Raising a lower bound a few operators at a time: one C–H σ bond and one lone pair of methyl hypochlorite with its C–H4, C–H5 and C–H6 bonds stretched to 1.80 Å

Methyl hypochlorite (CH₃ClO, SMILES COCl), with its C–H4, C–H5 and C–H6 bonds stretched from 1.09 to 1.80 Å. We keep 4 electrons in 3 atom-centred combinations of RHF/6-31G* orbitals, and freeze the other 30. They are 1 = sp(C→H4), 2 = s(H4), 3 = p(O).

Let a_p and b_p remove an up and a down electron from orbital p, and E_pq = a_p†a_q + b_p†b_q. Then H = Σ h_pq E_pq + ½ Σ (pq|rs) (E_pq E_rs − δ_qr E_ps) is defined by these rounded integrals, with h_pq = h_qp and (pq|rs) = (qp|rs) = (rs|pq). Any others are set to zero. That can drop small repulsion integrals. With that and the rounding, this H is only a model of the active space. Energies are in millihartree.
h11 = −1541, h22 = −1239, h33 = −1856, h12 = −139, h13 = 78, h23 = −11
(11|11) = 688, (11|22) = 350, (11|33) = 320, (22|22) = 653, (22|33) = 205, (33|33) = 779
(12|12) = 9, (13|13) = 3
(11|12) = −6, (11|13) = 4, (22|13) = 2, (22|23) = −9, (33|12) = −12, (33|23) = −4

E₀ is the lowest energy of this finite-basis H for 4 electrons with total spin 0. ⟨H⟩ is linear in the moments γ_pq = ⟨E_pq⟩ and Γ(pq|rs) = ⟨E_pq E_rs⟩ − δ_qr γ_ps, the spin-free one- and two-electron reduced density matrices (RDMs). As H is real, we can take the state to be real, with γ_pq = γ_qp and Γ(pq|rs) = Γ(rs|pq) = Γ(qp|sr). Minimizing ⟨H⟩ over all values of the moments that meet a chosen set of necessary conditions is a semidefinite program, and gives a lower bound (the variational 2-RDM method, or bootstrap).

Our operators are the excitations E_pq, the triplet excitations M_pq = √6 b_p†a_q, the singlet pairs S_pq = b_q a_p + b_p a_q, the triplet pairs T_pq = √6 a_q a_p, the hole pairs S† and T†, and c_p = √2 a_p and c†. The square roots only clear fractions. Averaging a state over all directions of its spin leaves γ and Γ unchanged, so we always do so, for trial states too. Then γ and Γ determine the averages of our operators' products. Normal ordering gives
⟨E_pq†E_rs⟩ = δ_pr γ_qs + Γ(qp|rs)
⟨M_pq†M_rs⟩ = 3δ_pr γ_qs − Γ(qp|rs) − 2Γ(qs|rp)
⟨S_pq†S_rs⟩ = Γ(pr|qs) + Γ(ps|qr)
⟨T_pq†T_rs⟩ = Γ(pr|qs) − Γ(ps|qr)
⟨c_p†c_q⟩ = γ_pq
For holes, replace γ_pq by 2δ_pq − γ_pq, and add 2δ_pq w_rs + 2δ_rs w_pq − δ_ps w_rq − δ_rq w_ps to each Γ(pq|rs), where w = δ − γ.

The N-representability conditions that we impose are:
- Sum rules, two for the number of electrons and one for the total spin: R = Σ γ_pp − 4, R_pq = Σ_r Γ(pq|rr) − 3γ_pq and V_pq = Σ_r Γ(pr|rq) are zero.
- Box bounds: 0 ≤ γ_pp ≤ 2, 0 ≤ Γ(pp|qq) ≤ 4, and any other γ is within ±1 and Γ within ±2.
- ⟨A†A⟩ ≥ 0 for each single operator A above.
- The square O†O has ⟨O†O⟩ ≥ 0 for every real combination O of the operators in a chosen basis, so that their moment matrix ⟨A†B⟩ is positive semidefinite. It has a block for each type of operator, and the constant 1 counts as type E. Complete blocks give the P (S, T), Q (S†, T†) and G (E, M) conditions. With only two holes, Q alone would already be exact.

This H is small enough to diagonalize, so we do that first. To make a trial state, we take the main kets of the exact lowest state, and optimize and round their amplitudes. This trial state, which we don't normalize, gives an upper bound. In its kets, pq creates the singlet pair a_p†b_q† + a_q†b_p†, and pp creates a_p†b_p†.
ψ = 50|12 33⟩ + 35|11 33⟩ + 29|22 33⟩ + 10|11 23⟩ − 7|13 22⟩
Its energy is U ≈ −4538.085, and its correlation energy, counted from the determinant of its most occupied natural orbitals, is 35. The orbitals hold 1.08, 0.96 and 1.96 electrons. By the gap we mean U minus the lower bound, and by a gain or loss a rise or fall of the lower bound. We also solve with complete blocks beforehand, and use that bound and E₀ to judge our progress and decide when to stop.

We start with an empty basis. The bound is then −4919.

At each step we look for single operators or small groups that would rule out the current minimizer, and shortlist them, mainly by cheap estimates that use ψ. We try each candidate by solving again, and keep the one that raises the bound most per operator. Those that we show or work through are picked afterwards: the winner, and a sample that favours large gains and violations. Choices are made before rounding, and ties or very near ties are broken arbitrarily. Gains, losses and computed bounds follow from the rounded gaps, so a very small gain or loss shows as zero. Moments, matrix entries, weights and other diagnostics are each rounded from unrounded values, so they can disagree in the last digits, or show as zero when small. Numbers are computed in floating point unless they are called proved. Proved bounds are rounded outwards, and the windows between them come from the printed numbers, as do percentages. By the minimizer we mean the optimal moments, taken near their analytic centre if they aren't unique.

The dual solution is a certificate: it writes ⟨H⟩ as the bound plus nonnegative terms, such as weighted squares. A term's slack is its value in ψ, so the slacks add up to the gap and show where the bound, or ψ, falls short. In a tight certificate, an operator's square can therefore have a large weight only if the operator nearly annihilates ψ. A certificate's split into squares isn't unique, so squares that we quote in different places can come from different splits.

Step 1. The gap is 381. We try 22 candidates, and show 13.
(a) The minimizer has Γ(13|22) = −2 (−0.25 in ψ; coefficient 4 in ⟨H⟩, counting every term with this moment), Γ(12|23) = 1 (0.33 in ψ; coefficient 0 in ⟨H⟩), Γ(11|22) = 1, Γ(12|21) = 1, Γ(22|33) = 2 and Γ(23|32) = −1. For O = T12 − 0.6 T23,
⟨O†O⟩ = [Γ(11|22) − Γ(12|21)] + 0.36[Γ(22|33) − Γ(23|32)] − 1.2[Γ(12|23) − Γ(13|22)] = 0.00 + 1.08 − 3.60 = −2.52, against 0.43 in ψ.
Adding T12 and T23 would constrain Γ(13|22), whose box-bound term has slack 7. They gain 145.
(b) The minimizer has γ13 = −1 (−0.19 in ψ; coefficient 156 in ⟨H⟩), γ11 = 1 and γ33 = 2. For O = c3† − 0.6 c1†,
⟨O†O⟩ = [2 − γ33] + 0.36[2 − γ11] + 1.2γ13 = 0.00 + 0.36 − 1.20 = −0.84, against 0.14 in ψ.
Adding c1† and c3† would constrain γ13, whose box-bound term has slack 126. They gain 145.
Gains from other candidates: the constant and E31 → 136; E11 and E13 → 16; M11 and M21 → 24; M12 and M21 → 18; M21, M22 and M32 → 44; M31 and M33 → 12; S11 and S12 → 24; S11 and S22 → 18; S11† and S22† → 18; S12† and S22† → 24; c1, c2 and c3 → 65.
We keep T12 and T23. To see why T12 and T23 go together, note that T12|11 23⟩ = T23|12 33⟩. These kets have amplitudes 10 and 50 in ψ, so they cancel in T12 − 0.2 T23. Its square averages to 0.0028 in ψ, against 0.12 for T12 alone. The new certificate has T23 in the square of T12 − 0.23 T23, with weight 123.

Step 2. The gap is 236.0. We try 22 candidates, and show 11.
(a) The minimizer has Γ(12|12) = −2 (0.28 in ψ; coefficient 9 in ⟨H⟩), Γ(11|11) = 0.10 and Γ(22|22) = 0. For O = S11 + S22,
⟨O†O⟩ = 2Γ(11|11) + 2Γ(22|22) + 4Γ(12|12) = 0.20 + 0.00 − 8.00 = −7.80, against 2.4 in ψ.
Adding S11 and S22 would constrain Γ(12|12), whose box-bound term has slack 20. They gain 18.0.
(b) The minimizer has γ11 = 1.05, γ22 = 1, Γ(11|22) = 1.05 and Γ(12|21) = 0.90. For O = M12 − M21,
⟨O†O⟩ = [3γ22 − 2Γ(11|22) − Γ(12|21)] + [3γ11 − 2Γ(11|22) − Γ(12|21)] + 6Γ(12|12) = 0.00 + 0.15 − 12.00 = −11.85, against 3.5 in ψ.
Adding M12 and M21 would constrain Γ(12|12), whose box-bound term has slack 20. They gain 18.0.
(c) The minimizer has Γ(12|31) = −2 (−0.29 in ψ; coefficient 0 in ⟨H⟩), Γ(11|23) = 1 (0.29 in ψ; coefficient 0 in ⟨H⟩), Γ(11|33) = 2 and Γ(13|31) = −1. For O = T12 − 0.6 T13,
⟨O†O⟩ = [Γ(11|22) − Γ(12|21)] + 0.36[Γ(11|33) − Γ(13|31)] − 1.2[Γ(11|23) − Γ(12|31)] = 0.15 + 1.08 − 3.60 = −2.37, against 0.56 in ψ.
Adding T13 would constrain Γ(12|31) and Γ(12|33), whose box-bound terms have slack 14 + 6 = 20. It gains 23.3.
Gains from other candidates: E11 and E12 → 18.3; M11, M31 and M33 → 16.0; M21 and M22 → 21.3; M22 and M32 → 19.8; M31 and M33 → 9.3; S12† and S22† → 23.8; S13† and S33† → 9.7; c2† and c3† → 16.9.
We keep T13, which takes a triplet pair from sp(C→H4) and p(O). The operator T13 − 1.1 T23 takes an electron from the antibonding combination of sp(C→H4) and s(H4), φ1 − 1.1φ2 (where φ_p is orbital p), which holds only 0.13 electrons. So its square averages to only 0.60 in ψ, against 3.1 for T13 alone. The new certificate has T13 in the square of T23 − T13 + 0.08 T12, with weight 46.

Step 3. The gap is 212.7. We try 22 candidates, and show 10.
(a) The minimizer has Γ(22|23) = 2 (0.10 in ψ; coefficient −18 in ⟨H⟩) and Γ(12|22) = −1.05 (0.41 in ψ; coefficient 0 in ⟨H⟩). For A = M22, B = M21 and C = M32,
⟨A†A⟩ = 3γ22 − 3Γ(22|22) = 3
⟨A†B⟩ = 3γ12 − 3Γ(12|22) = 6.10, ⟨B†B⟩ = 3γ11 − 2Γ(11|22) − Γ(12|21) = 0.10
⟨A†C⟩ = −3Γ(22|23) = −6, ⟨B†C⟩ = −3Γ(12|32) = 0, ⟨C†C⟩ = 3γ22 − 2Γ(22|33) − Γ(23|32) = 0
So O = A − 0.8B + 0.8C has ⟨O†O⟩ = −16, against 0.4 in ψ.
Adding M21, M22 and M32 would constrain Γ(22|23), whose box-bound term has slack 19. They gain 42.0.
(b) The minimizer has Γ(11|13) = −2 (−0.14 in ψ; coefficient 8 in ⟨H⟩) and Γ(11|12) = 2 (0.49 in ψ; coefficient −12 in ⟨H⟩). For A = M21, B = M31 and C = M11,
⟨A†A⟩ = 3γ11 − 2Γ(11|22) − Γ(12|21) = 0.10
⟨A†B⟩ = −2Γ(11|23) − Γ(12|31) = 4.90, ⟨B†B⟩ = 3γ11 − 2Γ(11|33) − Γ(13|31) = 0.10
⟨A†C⟩ = −3Γ(11|12) = −6, ⟨B†C⟩ = −3Γ(11|13) = 6, ⟨C†C⟩ = 3γ11 − 3Γ(11|11) = 2.90
So O = A − B + 0.9C has ⟨O†O⟩ = −29, against less than 0.1 in ψ.
Adding M11, M21 and M31 would constrain Γ(11|12), Γ(12|31) and Γ(11|13), whose box-bound terms have slack 18 + 14 + 7 = 39. They gain 43.7.
Gains from other candidates: E11 and E12 → 18.2; M11 and M21 → 21.8; M21 and M31 → 12.6; M31 and M33 → 9.1; S11 and S12 → 20.8; S11† and S22† → 18.0; S12† and S22† → 24.1; S22† and S23† → 18.1.
We keep M11, M21 and M31. The operator M11 + 0.9 M21 puts an electron into the bonding combination of sp(C→H4) and s(H4), φ1 + 0.9φ2, which already holds 1.91 electrons. So its square averages to only 0.28 in ψ, against 2.1 for M11 alone. The new certificate has M11 in the square of M21 − 0.67 M31 + 0.34 M11, with weight 5.8, and its cross terms with M11 supply all of the coefficient −12 of Γ(11|12) in ⟨H⟩.

Step 4. The gap is 169.0. We try 22 candidates, and show 10.
Slack in each block or other part of the certificate, leaving out any that rounds to zero: box bounds 63, single operators 76, M 4, T 26.
(a) The minimizer has Γ(22|23) = 2 (0.10 in ψ; coefficient −18 in ⟨H⟩), γ22 = 1, Γ(22|22) = 0 and Γ(23|32) = −0.92. For O = E32 − 0.8 E22,
⟨O†O⟩ = [γ22 + Γ(23|32)] + 0.64[γ22 + Γ(22|22)] − 1.6Γ(22|23) = 0.08 + 0.64 − 3.20 = −2.48, against 0.69 in ψ.
Adding E22 and E32 gains 17.0.
(b) The minimizer has Γ(13|33) = 1.60 (−0.19 in ψ; coefficient 0 in ⟨H⟩), γ11 = 1.04, γ13 = −0.20, γ33 = 1.96, Γ(11|33) = 2, Γ(13|31) = −1 and Γ(33|33) = 1.92. For O = M31 + M33,
⟨O†O⟩ = [3γ11 − 2Γ(11|33) − Γ(13|31)] + [3γ33 − 3Γ(33|33)] + 2[3γ13 − 3Γ(13|33)] = 0.12 + 0.12 − 10.80 = −10.56, against 0.2 in ψ.
Adding M33 gains 7.9. The new minimizer satisfies this square mainly by moving Γ(13|33) from 1.60 to −0.18.
(c) The minimizer has Γ(12|12) = −2 (0.28 in ψ; coefficient 9 in ⟨H⟩), Γ(11|22) = 1.04 and Γ(12|21) = 0.92. For O = M12 − M21,
⟨O†O⟩ = [3γ22 − 2Γ(11|22) − Γ(12|21)] + [3γ11 − 2Γ(11|22) − Γ(12|21)] + 6Γ(12|12) = 0.00 + 0.12 − 12.00 = −11.88, against 3.5 in ψ.
Adding M12 gains 114.8.
Gains from other candidates: E22 and E23 → 11.8; E22 and E31 → 7.2; M22 → 7.9; M32 → 7.5; S12, S22 and S23 → 68.4; S22 and S23 → 19.8; S22† and S23† → 17.9.
We keep M12, which moves an electron from s(H4) to sp(C→H4) and flips its spin. Note that M12|22 33⟩ = M11|12 33⟩. These kets have amplitudes 29 and 50 in ψ, so they cancel in M12 − 0.58 M11. Its square averages to 0.053 in ψ, against 0.73 for M12 alone. The new certificate has M12 in the square of M12 − 0.55 M11 − 0.017 M21, with weight 86, and its cross terms with M12 supply all of the coefficient 9 of Γ(12|12) in ⟨H⟩.

Step 5. The gap is 54.2. We try 22 candidates, and show 9.
Slack by part: box bounds 38, M 8, T 8.
Terms with most slack, taking at most one from each block: 10(2 − Γ(22|23)) has 19; the square of T12 − 0.31 T23 − 0.07 T13 with weight 85 has 7; 4.0(2 + Γ(13|22)) has 7.
(a) The minimizer has Γ(13|13) = −2 (0.00 in ψ; coefficient 3 in ⟨H⟩), γ11 = 1.12, γ33 = 1.87, Γ(11|33) = 2.10 and Γ(13|31) = −0.85. For O = M31 − 0.8 M13,
⟨O†O⟩ = [3γ11 − 2Γ(11|33) − Γ(13|31)] + 0.64[3γ33 − 2Γ(11|33) − Γ(13|31)] + 4.8Γ(13|13) = 0.01 + 1.45 − 9.60 = −8.14, against 1.8 in ψ.
Adding M13 would constrain Γ(13|13), whose box-bound term has slack 6. It gains 18.3.
(b) The minimizer has Γ(22|23) = 2 (0.10 in ψ; coefficient −18 in ⟨H⟩), γ22 = 1.01, Γ(22|22) = 0.36, Γ(22|33) = 1.76 and Γ(23|32) = −0.88. For O = M32 + 0.9 M22,
⟨O†O⟩ = [3γ22 − 2Γ(22|33) − Γ(23|32)] + 0.81[3γ22 − 3Γ(22|22)] − 5.4Γ(22|23) = 0.39 + 1.58 − 10.80 = −8.83, against 1.2 in ψ.
Adding M22 and M32 would constrain Γ(22|23), Γ(13|22) and Γ(12|33), whose box-bound terms have slack 19 + 7 + 6 = 32. They gain 44.5, and separately they gain 18.9 and 10.2.
(c) For O = E32 − 0.7 E22,
⟨O†O⟩ = [γ22 + Γ(23|32)] + 0.49[γ22 + Γ(22|22)] − 1.4Γ(22|23) = 0.13 + 0.67 − 2.80 = −2.00, against 0.53 in ψ.
Adding E22 and E32 would constrain Γ(22|23), whose box-bound term has slack 19. They gain 15.7.
Gains from other candidates: E13, E22 and E31 → 11.7; E22, E31 and E32 → 24.9; M22 → 18.9; M32 → 10.2; S12, S22 and S23 → 22.6; S22† and S23† → 16.2.
We keep M22 and M32. The operator M22 + 1.1 M12 puts an electron into the bonding combination of s(H4) and sp(C→H4), φ2 + 1.1φ1, which already holds 1.91 electrons. So its square averages to only 0.27 in ψ, against 2.1 for M22 alone. The new certificate has M22 in the square of M12 + 0.55 M22 + 0.44 M31 + 0.04 M32 + …, with weight 69, and its cross terms with M22 supply −10 of the coefficient −18 of Γ(22|23) in ⟨H⟩.

Step 6. The gap is 9.68. We try 14 candidates, and show 5.
Slack by part: box bounds 6.0, M 3.0, T 0.7.
Terms with most slack: 3.0(2 + Γ(13|13)) has 6.0; the square of M21 + 0.83 M11 + 0.7 M31 − 0.55 M12 + … with weight 49 has 1.7.
(a) The minimizer has Γ(13|13) = −2 (0.00 in ψ; coefficient 3 in ⟨H⟩), γ11 = 1.09, γ33 = 1.93, Γ(11|11) = 0.39 and Γ(33|33) = 1.87. For O = S33† + 0.9 S11†,
⟨O†O⟩ = [4 − 4γ33 + 2Γ(33|33)] + 0.81[4 − 4γ11 + 2Γ(11|11)] + 3.6Γ(13|13) = 0.02 + 0.34 − 7.20 = −6.84, against 0.37 in ψ.
Adding S11† and S33† would constrain Γ(13|13), whose box-bound term has slack 6.0. They gain 6.00.
(b) The minimizer has Γ(13|31) = −1.01. For O = E31 + 0.8 E13,
⟨O†O⟩ = [γ11 + Γ(13|31)] + 0.64[γ33 + Γ(13|31)] + 1.6Γ(13|13) = 0.08 + 0.59 − 3.20 = −2.53, against 0.65 in ψ.
Adding E13 and E31 would constrain Γ(13|13), whose box-bound term has slack 6.0. They gain 5.17.
Gains from other candidates: M13 → 7.29; S11, S12 and S33 → 3.41; S11 and S33 → 3.41.
We keep M13, which moves an electron from p(O) to sp(C→H4) and flips its spin.

If a square averages to −v at the minimizer, forcing it up to zero should raise the bound by about kv²/2, where k is its stiffness. A new operator often gains more than that, since it allows other squares too. One extra solve gives the stiffness of every square: 1/k = gᵀ(∇²Φ)⁻¹g, where g is the gradient of that average with respect to the independent moments, and Φ = −μ Σ log det is the interior-point solver's barrier, summed over the blocks and scalar inequalities, at the central path's point with μ = gap/200. These estimates can be a poor guide, so we leave them out at steps where box bounds account for much of the gap, and out of a step's table, or its set of worked examples, if that has an estimate far above the gap.

Step 7. The gap is 2.386. We try 16 candidates, and show 8.
(a) The minimizer has Γ(11|22) = 0.791 (0.760 in ψ) and Γ(12|22) = 0.403 (0.413 in ψ; coefficient 0 in ⟨H⟩). For A = M21, B = M22 and C = M23,
⟨A†A⟩ = 3γ11 − 2Γ(11|22) − Γ(12|21) = 1.045
⟨A†B⟩ = 3γ12 − 3Γ(12|22) = 1.411, ⟨B†B⟩ = 3γ22 − 3Γ(22|22) = 2.178
⟨A†C⟩ = 3γ13 − Γ(12|23) − 2Γ(13|22) = −0.483, ⟨B†C⟩ = 3γ23 − 3Γ(22|23) = 0.32, ⟨C†C⟩ = 3γ33 − 2Γ(22|33) − Γ(23|32) = 3.00
So O = A − 0.7B + 0.2C has ⟨O†O⟩ = −0.026, against 0 in ψ.
Adding M23 would give the enlarged matrix the lowest eigenvalue −0.031, whose eigenvector's square has stiffness 0.028, which suggests a gain of less than 0.001. It gains 2.076.
(b) The minimizer has γ11 = 1.088 (1.079 in ψ) and Γ(22|22) = 0.238 (0.255 in ψ). For A = S11† and B = S22†,
⟨A†A⟩ = 4 − 4γ11 + 2Γ(11|11) = 0.421
⟨A†B⟩ = 2Γ(12|12) = 0.521, ⟨B†B⟩ = 4 − 4γ22 + 2Γ(22|22) = 0.621
So O = A − 0.8B has ⟨O†O⟩ = −0.015, against 0.0005 in ψ.
Adding S11† and S22† would give eigenvalue −0.0094 and stiffness 61000, so we expect 2.7, except that a gain can't exceed the gap. They gain 1.133.
(c) The minimizer has γ11 = 1.088 (1.079 in ψ). For A = S11† and B = S12†,
⟨A†A⟩ = 4 − 4γ11 + 2Γ(11|11) = 0.4210
⟨A†B⟩ = −2γ12 + 2Γ(11|12) = −0.7629, ⟨B†B⟩ = 2 − γ11 − γ22 + Γ(11|22) + Γ(12|21) = 1.3762
So O = A + 0.55B has ⟨O†O⟩ = −0.0019, against 0.0012 in ψ.
Adding S11† and S12† would give eigenvalue −0.0015 and stiffness 64000, so we expect 0.072. They gain 0.092.
Gains from other candidates: S11, S12 and S13 → 1.210; S11, S13 and S22 → 0.125; S12†, S22† and S33† → 2.132; S12† and S33† → 0.121; S23† and S33† → 0.120.
We keep M23, which moves an electron from p(O) to s(H4) and flips its spin.

With 11 operators added, the bound is −4538.395 and the gap is 0.310. We stop here, because little is left to gain in this way.

To judge what completing one block would gain, we can add up kv²/2 over the negative eigenvectors that it would have at the last minimizer:
block | lowest eigenvalue | Σ kv²/2 | gain
E | −0.000072 | 0.004 | 0.006
M | 0 | 0 | 0.000
S | 0 | 0 | 0.000
S† | −0.0089 | 0.066 | 0.108
T† | 0 | 0 | 0.000
Completing every block, which gives all of P, Q and G, would leave a gap of 0.202. Adding the T1 and T2 conditions as well, ⟨O†O + OO†⟩ ≥ 0 for every cubic O, would leave 0.202.

Call an orbital full if it holds over 1.5 electrons in ψ, empty if under 0.5, and otherwise half-full. This is what the bound loses when a whole class of operators is taken out of the basis, leaving aside the constant and any linear operators:
block | takes electrons from | puts them into | operators | loss
M | half-full | half-full | 4 | 203.8
M | full | half-full | 2 | 9.37
M | half-full | full | 2 | 21.00
T | half-full, half-full | – | 1 | 0.000
T | full, half-full | – | 2 | 0.000

For a proof in whole numbers, we take the conditions that we chose, and leave out operators or split blocks wherever that loses little. We then search for whole numbers near their sum-of-squares certificate for 400⟨H⟩, by lattice reduction and simulated annealing, having found nothing good enough for 10⟨H⟩, 20⟨H⟩, 40⟨H⟩ or 100⟨H⟩. Each Gram matrix Z below is given by its lower triangle. It is positive semidefinite, since in Gaussian elimination every pivot is positive, and so Σ Z_AB ⟨A†B⟩ ≥ 0.

M32: 42932
M12: −7058 39102
M31: −16752 −1234 37559
M21: 0 −600 −1175 31137
M11: 5181 −23763 −4408 6443 16683
M22: 3842 −2262 882 −15858 −1535 8954
M23: 0 0 −811 6137 1269 −3175 1222
M13: 811 −5808 −200 1234 3875 −228 232 924
Pivots: 42932, 37942, 30603, 31077, 356, 0.23, 0.88, 0.09

Single squares, with |O|² = O†O: 49399|S33†|²
Sum rules: −404438 R + 156033 R11 − 75680 R12 − 776 R13 + 121375 R22 − 15032 R23 + 48933 R33 + 31614 V11 − 33040 V12 + 776 V13 + 36085 V22 + 11834 V23 + 8069 V33
Subtract the averages of all these from 400⟨H⟩. For example, these coefficients of 400⟨H⟩ split as follows:
γ12: −111200 = −338238 (M) + 227040 (sum rules) − 2 (remainder)
γ13: 62400 = 60072 (M) + 2328 (sum rules)
γ23: −8800 = −53898 (M) + 45096 (sum rules) + 2 (remainder)
Γ(11|12): −4800 = 103920 (M) − 108720 (sum rules)
Γ(12|21): 3600 = −64099 (M) + 67699 (sum rules)
Γ(12|33): −9600 = 66080 (M) − 75680 (sum rules)
Γ(13|31): 1200 = −38483 (M) + 39683 (sum rules)
The remainder is −1815348 − 2γ12 − γ22 + 2γ23 − 5γ33 + 2Γ(11|11) + 2Γ(11|13) − 2Γ(12|23) + 2Γ(22|22) − 2Γ(23|33), which by the box bounds is at least −1815376.
So E₀ ≥ −1815376/400. The computed bound was −4538.395, so this shorter proof gives up 0.045.

With the trial state, we have proved −4538.440 ≤ E₀ ≤ −4538.085, a window of 0.355, or 1.0% of ψ's correlation energy. Our earlier diagonalization gave E₀ ≈ −4538.287, so the lower bound is off by 0.153 and the upper by 0.202.